Lower bounds from smaller clusters, for charges (+3, +2, −3, −2) of masses (3, 3, 2, 1)

Four point charges move in continuous three-dimensional space, with H = Σ pᵢ²/2mᵢ + Σᵢ<ⱼ qᵢqⱼ/rᵢⱼ and ħ = 1. Particles 1 to 4 have charges +3, +2, −3, −2 and masses 3, 3, 2, 1. E is the bottom of the spectrum, at zero total momentum. Labels such as 13 name groups of particles. Bound E by splitting H.

Bounds are rounded outwards (lower ones down, upper ones up). Gaps, and percentages of them, come from the printed numbers.

If H is split into pieces, E is at least the sum of their ground energies. An attraction −g/r with kinetic energy νk²/2, where the momentum k is conjugate to the separation, has the ground energy −g²/(2ν). An isolated pair has ν = 1/mᵢ + 1/mⱼ:
attracting pairs | g | ν | energy alone
13 | 9 | 5/6 | −48.6
14 | 6 | 4/3 | −13.5
23 | 6 | 5/6 | −21.6
24 | 4 | 4/3 | −6

Drop the repulsions (12, 34) and divide each particle's kinetic energy equally among its attractions. Rounded down, the pairs get ν₁₃ = ν₂₃ = 5/12; ν₁₄ = ν₂₄ = 2/3, so E ≥ −½[81/(5/12) + 36/(2/3) + 36/(5/12) + 16/(2/3)] = −179.40. Better, particle 1 gives all to 13; 2 gives all to 23; 3 gives 0.73 to 13 and 0.27 to 23; 4 gives 0.6 to 14 and 0.4 to 24. Then ν₁₃ = 0.6983; ν₁₄ = 0.6; ν₂₃ = 0.4683; ν₂₄ = 0.4, and E ≥ −½[81/0.6983 + 36/0.6 + 36/0.4683 + 16/0.4] ≥ −146.44.

At zero total momentum p₁ can be eliminated, and any combination Σcₙpₙ with cⱼ − cᵢ = 1 (and c₁ = 0) is conjugate to the separation of i and j. A semidefinite program picks
k₁₃ = 0.558p₂ + p₃ + 0.373p₄, ν₁₃ = 0.765
k₁₄ = 0.231p₂ + 0.123p₃ + p₄, ν₁₄ = 0.888
k₂₃ = −0.716p₂ + 0.284p₃ − 0.211p₄, ν₂₃ = 0.637
k₂₄ = −0.294p₂ − 0.056p₃ + 0.706p₄, ν₂₄ = 0.618
To three decimals, Σνk² is 0.666p₂² + 0.832p₃² + 1.331p₄² + 0.665p₂·p₃ + 0.665p₂·p₄ + 0.664p₃·p₄, and twice the kinetic energy is 0.667p₂² + 0.833p₃² + 1.333p₄² + 0.667p₂·p₃ + 0.667p₂·p₄ + 0.667p₃·p₄. Unrounded, the latter minus the former is positive semidefinite. So E ≥ −½[81/0.765 + 36/0.888 + 36/0.637 + 16/0.618] ≥ −114.42.

A triple can also keep part of a repulsion. Each takes a positive part of the kinetic form, which fixes its three ν (rounded here, with their shares of the isolated values; the rest of each is spent in triples that lack that pair). Its energy is at least inf (hφ)/φ for its Hamiltonian h and any φ > 0 (Barta). Here log φ is a polynomial of 255 terms in compactified distances, and Bernstein expansions verify the infimum. With optimized shares:
134: potential −3.87/r₁₃ − 5.4/r₁₄ + 5.34/r₃₄, with ν₁₃ = 0.3571 (43%), ν₁₄ = 0.6914 (52%), ν₃₄ = 0.2727 (18%). Its pair 14 alone would have −21.09, and the triple is above −21.310.
234: potential −0.54/r₂₃ − 2.04/r₂₄ + 0.66/r₃₄, with ν₂₃ = 0.1388 (17%), ν₂₄ = 0.5797 (43%), ν₃₄ = 0.1851 (12%). Its pair 24 alone would have −3.589, and the triple is above −3.616.
123: potential −5.13/r₁₃ − 5.46/r₂₃ + 5.64/r₁₂, with ν₁₃ = 0.4755 (57%), ν₂₃ = 0.6273 (75%), ν₁₂ = 0.1492 (22%). Its pair 13 alone would have −27.67, and the triple is above −27.867.
124: potential −0.6/r₁₄ − 1.96/r₂₄ + 0.36/r₁₂, with ν₁₄ = 0.4078 (31%), ν₂₄ = 0.6169 (46%), ν₁₂ = 0.0326 (4.9%). Its pair 24 alone would have −3.114, and the triple is above −3.596.
So E ≥ −21.310 − 3.616 − 27.867 − 3.596 ≥ −56.39.

From above, the separately calculated fragments 13 + 24 give E ≤ −54.60, which 200 correlated Gaussians don't improve. Relative to that energy:
pieces | E ≥ | gap | seconds
pairs, equal shares | −179.40 | 229% | –
pairs, tuned shares | −146.44 | 168% | –
pairs, mixed momenta | −114.42 | 110% | 0.03
triples | −56.39 | 3.3% | 140
Thus −56.39 ≤ E ≤ −54.60, from the row for triples. Triples close 97% of the gap that pairs leave.

The rest is uncertified. The triples' own trial energies add up to −55.92, so up to about 26% of their gap comes from bounding them, and the rest from the splitting. With the repulsions dropped, the best triples would give about −111. The last column is the loss, relative to |E|, of the best splitting without that triple and its copies.
triple | loss without it
134 | 23%
234 | 0.57%
123 | 43%
124 | under 0.5%